Boundary terms in a cluster bound for the t–J model on the chain of linked pentagons at n = 9/10

Spin-½ electrons move on an infinite one-dimensional lattice with sites A, B, C, D and E in each cell, and the operators c are projected so that no site is doubly occupied. Each cell's bonds, with the far end's cell offset in brackets, are of four types:
  α (in pentagons): A–B, C–D
  β (in pentagons): A–E, D–E
  γ (in pentagons): B–C
  δ (links): D–A(1)
Coordination numbers are 3 for A and D, and 2 for B, C and E.

  H = Σ_bonds [−t T_ij + J(S_i·S_j − (1/4) n_i n_j)],

with T_ij = Σ_σ (c†_iσ c_jσ + h.c.), n_i = n_i↑ + n_i↓ and S_i the spin at i. Here t = −1 and J = 0.2. There are n = 9/10 electrons per site, or 9/2 per cell, and e is the ground-state energy per site.

Take the cluster A0 B0 C0 D0 E0 A1 B1 E1, with sites numbered 1 to 8 in that order. Sites are named by position, so B1 is site B of cell 1. Which equalities between the means of equivalent operators raise its lower bound on e most, starting from equal weights?

Bounds are rounded outwards (lower ones down, upper ones up). Gaps and percentages come from the printed numbers.

Averaging a ground state over the lattice's symmetries keeps its energy and gives equivalent terms equal means. The equivalent sites are A ~ D and B ~ C. So if a cluster operator h has the same total coefficient, for each type of term, as one cell of H − μ Σ n_i, then 5e − 4.5μ = ⟨h⟩, which is at least the lowest level λ of h over all sectors of particle number and Sᶻ. Each bound has its own best μ, and a cluster's means refer to a mixture of the lowest states of h with the right density. The cluster has the bonds α 12 34 67, β 15 45 68, γ 23, δ 46. Equal weights give
  h = (2/3)(T_12 + T_15 + T_34 + T_45 + T_67 + T_68) + (T_23 + T_46) + (2/15)(S_1·S_2 + S_1·S_5 + S_3·S_4 + S_4·S_5 + S_6·S_7 + S_6·S_8) − (1/30)(n_1 n_2 + n_1 n_5 + n_3 n_4 + n_4 n_5 + n_6 n_7 + n_6 n_8) + 0.2(S_2·S_3 + S_4·S_6) − 0.05(n_2 n_3 + n_4 n_6) − μ[(2/3)(n_1 + n_2 + n_3 + n_4 + n_6 + n_7) + 0.5(n_5 + n_8)],
and e ≥ −0.38856 at μ ≈ 2.32. The largest sector has 560 states. Some of the means that should agree are (uncertified)
  T_12 −0.143, T_34 −0.310, T_67 −0.102;
  S_1·S_2 −0.250, S_3·S_4 −0.154, S_6·S_7 −0.357;
  n_1 n_2 0.854, n_3 n_4 0.670, n_6 n_7 0.848;
  T_15 −0.181, T_45 −0.332, T_68 −0.133;
  S_1·S_5 −0.497, S_4·S_5 −0.185, S_6·S_8 −0.376;
  n_1 n_5 0.807, n_4 n_5 0.654, n_6 n_8 0.834;
  n_1 0.936, n_4 0.782, n_6 0.868;
  n_2 0.918, n_3 0.887, n_7 0.980;
  n_5 0.871, n_8 0.966.

Upper bounds come from trial states. Uncorrelated sites, filled at random, have energy about −0.04860. A Fermi sea with one fixed spin direction on each site in a quadrupled cell (a net spin of 0.20 per site, densities that differ by up to 0.27 on equivalent sites) gives e ≤ −0.26799. Matrix-product states of bond dimension 16, 40 and 100 give e ≤ −0.35284, −0.35389 and −0.35411. A gap is the distance from a lower bound to −0.35411, relative to the energy −0.04860 + 0.35411 = 0.30551 gained over the uncorrelated sites.

If operators F and G are equivalent in the lattice, a multiple of F − G may be added to h, and the best one forces ⟨F⟩ = ⟨G⟩. We write S_ij = ½ c†_i σ c_j + h.c. (σ being the Pauli matrices). For the five types of operator whose means disagree most, among simple ones on up to three orbitals, imposing just the most violated relation gives
  S_7·S_8 − S_3·S_5, with mean 0.347: e ≥ −0.38427;
  n_3 S_4·S_5 − n_2 S_1·S_5, with mean 0.315: e ≥ −0.38631;
  n_3 S_7·S_8 − n_7 S_3·S_5, with mean 0.313: e ≥ −0.38475;
  S_4·S_5 − S_1·S_5, with mean 0.312: e ≥ −0.38651;
  n_5 S_7·S_8 − n_8 S_3·S_5, with mean 0.306: e ≥ −0.38485.
Each step below makes such trials and keeps the best, reoptimizing all coefficients. An arrow is a translation, and ~ another symmetry.
step | F | G | their sites | ⟨F⟩, ⟨G⟩ before | both after | lower bound | its rise as a share of the starting gap
1 | S_7·S_8 | S_3·S_5 | B1 E1 ~ C0 E0 | 0.236, −0.111 | −0.048 | −0.38427 | 12%
2 | n_6 n_7 n_8 | n_3 n_4 n_5 | A1 B1 E1 ~ C0 D0 E0 | 0.810, 0.551 | 0.655 | −0.37931 | 14%
3 | S_4·S_5 | S_1·S_5 | D0 E0 ~ A0 E0 | −0.160, −0.592 | −0.333 | −0.37704 | 6.6%
4 | n_1 | n_6 | A0 → A1 | 0.952, 0.785 | 0.859 | −0.36810 | 26%
5 | n_6 T_48 | n_4 T_56 | A1 D0 E1 ~ D0 E0 A1 | 0.173, 0.012 | 0.032 | −0.36752 | 1.7%
6 | S_3·S_4 | S_6·S_7 | C0 D0 ~ A1 B1 | −0.161, −0.281 | −0.174 | −0.36713 | 1.1%
7 | S_5·S_12 | S_8·S_67 | E0 A0 B0 → E1 A1 B1 | 0.107, 0.027 | 0.070 | −0.36576 | 4.0%
8 | n_1 T_34 | n_4 T_12 | A0 C0 D0 ~ D0 A0 B0 | −0.165, −0.217 | −0.185 | −0.36481 | 2.8%
9 | n_8 S_6·S_7 | n_5 S_1·S_2 | E1 A1 B1 → E0 A0 B0 | −0.098, −0.146 | −0.120 | −0.36472 | 0.3%

Steps 1, 2, 5, 7, 8 and 9 bring in operators that h did not contain. Rounded to three decimals, the final certificate, at μ = 2.112, adds to h
  −0.012(S_7·S_8 − S_3·S_5) + 0.409(n_6 n_7 n_8 − n_3 n_4 n_5) + 0.034(S_4·S_5 − S_1·S_5) + 0.698(n_1 − n_6) + 0.071(n_6 T_48 − n_4 T_56) + 0.072(S_3·S_4 − S_6·S_7) + 0.167(S_5·S_12 − S_8·S_67) + 0.186(n_1 T_34 − n_4 T_12) + 0.019(n_8 S_6·S_7 − n_5 S_1·S_2).
With 0, 1, 2, … electrons the lowest levels are about 0.00, −3.28, −5.86, −7.91, −9.34, −10.51, −11.19, −11.328, −11.328. The proved minimum gives e ≥ [−11.32764 + 2.112 × 4.5]/5 ≥ −0.36473. A separate certificate, not shown, has less rounded coefficients, and its own minimum over all particle numbers gives −0.36472.

Optimizing the weights of H's terms imposes 17 relations and gives −0.36707. Whole families add to that:
family | more relations | lower bound | share of that gap closed
+ n_k S_i·S_j | 44 | −0.36315 | 30%
+ S_k·S_ij | 44 | −0.36332 | 29%
+ T_ij | 6 | −0.36423 | 22%
+ n_k T_ij | 44 | −0.36423 | 22%
+ S_i·S_j | 6 | −0.36497 | 16%
+ the families on up to two orbitals together | 18 | −0.36410 | 23%
The single families' largest mismatches at the optimized weights are n_3 S_7·S_8 0.174 against n_7 S_3·S_5 −0.007; S_2·S_15 0.089 against S_7·S_68 −0.048; T_25 0.064 against T_78 −0.150; n_1 T_25 0.064 against n_6 T_78 −0.150; S_7·S_8 0.188 against S_2·S_5 −0.017.
The families n_i n_j and n_k n_i n_j, with 20 relations in all, gain next to nothing alone and have no row.

The gap 0.00999 of the bound −0.36410 splits among the terms of H by the difference of their uncertified means:
term | coefficient per site | mean in the bound | in the best trial state | part of the gap
T_ij on α bonds | 0.4 | −0.1810 | −0.1846 | −0.0014
S_i·S_j on α bonds | 0.08 | −0.1555 | −0.1666 | −0.0009
T_ij on β bonds | 0.4 | −0.2318 | −0.2161 | 0.0063
S_i·S_j on β bonds | 0.08 | −0.3579 | −0.3495 | 0.0007
n_i n_j on β bonds | −0.02 | 0.7631 | 0.7717 | −0.0002
T_ij on γ bonds | 0.2 | −0.1210 | −0.1295 | −0.0017
S_i·S_j on γ bonds | 0.04 | −0.5835 | −0.5674 | 0.0006
T_ij on δ bonds | 0.2 | −0.2739 | −0.2499 | 0.0048
S_i·S_j on δ bonds | 0.04 | −0.2094 | −0.1655 | 0.0018
Three smaller terms, not listed, make up 0.00004.

Result: −0.36315 ≤ e ≤ −0.35411, a gap of 3.0%. The lower bound comes from adding the family n_k S_i·S_j, by a separate certificate that is not shown. The best mean-field energy found, −0.26799, is too high by 0.08612 to 0.09516.